Free energy of loops that turn at every step on the square lattice

Each edge of the infinite square lattice is empty (0) or carries a bond (1). A vertex has Boltzmann weight 1 with no bond; 2 with two bonds at a right angle; and is otherwise forbidden. Bound κ = lim Z^(1/N), where Z sums these weights on a rectangle of N vertices, with the outgoing edges free. The free energy per vertex is −kT ln κ.

Bounds are rounded outwards (lower ones down, upper ones up). Gaps and percentages come from the printed numbers.

Let λₙ and μₙ be the growth factors of Z per row on an open strip and on a cylinder, with rows of n vertices. Building Z column by column instead uses a matrix S that is symmetric, because the weights are mirror symmetric. Rayleigh's principle for S, with half of a strip as trial vector, gives κ^(n−m) ≥ λₙ/λₘ for even m < n, and tr Sⁿ gives κⁿ ≤ μₙ for even n (Calkin–Wilf).

Each growth factor is the top eigenvalue of a transfer matrix T, in which a row stands for the n edges that lead to the next. Rows equivalent under spatial symmetry form one class. Entry (i, j) sums the weights of all rows of class j that can follow one of class i. Rows that are forbidden, or that nothing can follow, are left out.

With no vertices a row is one free edge, so λ₀ = 2.
Strip of 1, on 0, 1: T = [1 4; 4 0], so λ₁ = (1 + √65)/2 ≈ 4.5311.
Strip of 2, on 00, 01, 11: T = [1 4 8; 2 8 0; 8 0 0] has the characteristic factor x³ − 9x² − 64x + 512, so λ₂ ≈ 10.429.
Cylinder of 2, joined both ways round, on 00, 01, 11: T = [1 0 8; 0 8 0; 8 0 0] has the characteristic factor x² − x − 64, so μ₂ = (1 + √257)/2 ≈ 8.5156.
Strip of 3, on 000, 001, 010, 011, 101, 111: T = [1 4 0 8 4 16; 2 4 4 16 0 0; 0 8 0 0 16 0; 4 16 0 0 0 0; 4 0 16 0 0 0; 16 0 0 0 0 0] maps (55, 47, 40, 41, 36, 37) to (1307, 1114, 952, 972, 860, 880), so 1114/47 ≤ λ₃ ≤ 860/36. Numerically, λ₃ ≈ 23.750.
Cylinder of 3, on 000, 001, 011: T = [1 0 12; 0 8 0; 4 0 0], so μ₃ = 8.
Strip of 4, on 0000, 0001, 0010, 0011, 0101, 0110, 0111, 1001, 1011, 1111: T = [1 4 0 8 0 4 16 4 16 32; 2 4 4 8 8 8 32 0 0 0; 0 4 4 8 8 0 0 8 32 0; 4 8 8 32 0 0 0 0 0 0; 0 8 8 0 32 0 0 0 0 0; 4 16 0 0 0 0 0 32 0 0; 8 32 0 0 0 0 0 0 0 0; 4 0 16 0 0 32 0 0 0 0; 8 0 32 0 0 0 0 0 0 0; 32 0 0 0 0 0 0 0 0 0] maps (5, 4, 4, 4, 3, 4, 3, 4, 3, 3) to (277, 226, 216, 212, 160, 212, 168, 212, 168, 160), so 212/4 ≤ λ₄ ≤ 226/4. Numerically, λ₄ ≈ 54.544.
Cylinder of 4, on 0000, 0001, 0011, 0101, 0111, 1111: T = [1 0 16 0 0 32; 0 8 0 0 32 0; 4 0 32 0 0 0; 0 0 0 32 0 0; 0 32 0 0 0 0; 32 0 0 0 0 0] has the characteristic factor x² − 65x + 1024, so μ₄ = (65 + √129)/2 ≈ 38.179.
Cylinder of 6, on 000000, 000001, 000011, 000101, 000111, 001001, 001011, 001111, 010101, 010111, 011011, 011111, 111111: T = [1 0 24 0 0 0 0 96 0 0 48 0 128; 0 8 0 0 32 0 64 0 0 0 0 128 0; 4 0 48 0 0 16 0 128 0 0 0 0 0; 0 0 0 48 0 0 0 0 0 128 0 0 0; 0 32 0 0 128 0 0 0 0 0 0 0 0; 0 0 32 0 0 32 0 0 0 0 128 0 0; 0 32 0 0 0 0 128 0 0 0 0 0 0; 16 0 128 0 0 0 0 0 0 0 0 0 0; 0 0 0 0 0 0 0 0 128 0 0 0 0; 0 0 0 128 0 0 0 0 0 0 0 0 0; 16 0 0 0 0 128 0 0 0 0 0 0 0; 0 128 0 0 0 0 0 0 0 0 0 0 0; 128 0 0 0 0 0 0 0 0 0 0 0 0], so μ₆ ≈ 179.45.

Each eigenvalue lies between a Rayleigh quotient and the largest ratio (Tv)ᵢ/vᵢ of a positive vector (Collatz–Wielandt), and what follows uses those enclosures unrounded, or the exact values. The table skips some odd n, takes the best m, and gives the least gap so far in ln κ over the estimated entropy, Δ ≈ 0.24 per vertex.
n | m | κ ≥ | κ ≤ | gap/Δ | time
1 | 0 | 2.2655 | – | – | <0.01 s
2 | 0 | 2.2835 | 2.9182 | 102% | <0.01 s
3 | 0 | 2.2814 | – | 102% | <0.01 s
4 | 2 | 2.2868 | 2.4858 | 35% | <0.01 s
5 | 2 | 2.2857 | – | 35% | <0.01 s
6 | 4 | 2.2886 | 2.3750 | 15% | <0.01 s
8 | 6 | 2.2896 | 2.3329 | 7.8% | <0.01 s
10 | 8 | 2.2902 | 2.3142 | 4.3% | 0.02 s
12 | 10 | 2.2906 | 2.3052 | 2.6% | 0.04 s
14 | 12 | 2.2909 | 2.3005 | 1.7% | 0.2 s
16 | 14 | 2.2910 | 2.2978 | 1.2% | 0.9 s

Parity matters here: λ₂/λ₁ = 2.3017 exceeds κ and μ₃^(1/3) = 2.000 is below κ.

Altogether 0.8289 ≤ ln κ ≤ 0.8320. Averaging each vertex weight independently, like Pauling, gives κ ≈ 4 × 9/16 = 2.2500, whose logarithm lies 7.5% of Δ below the lower bound.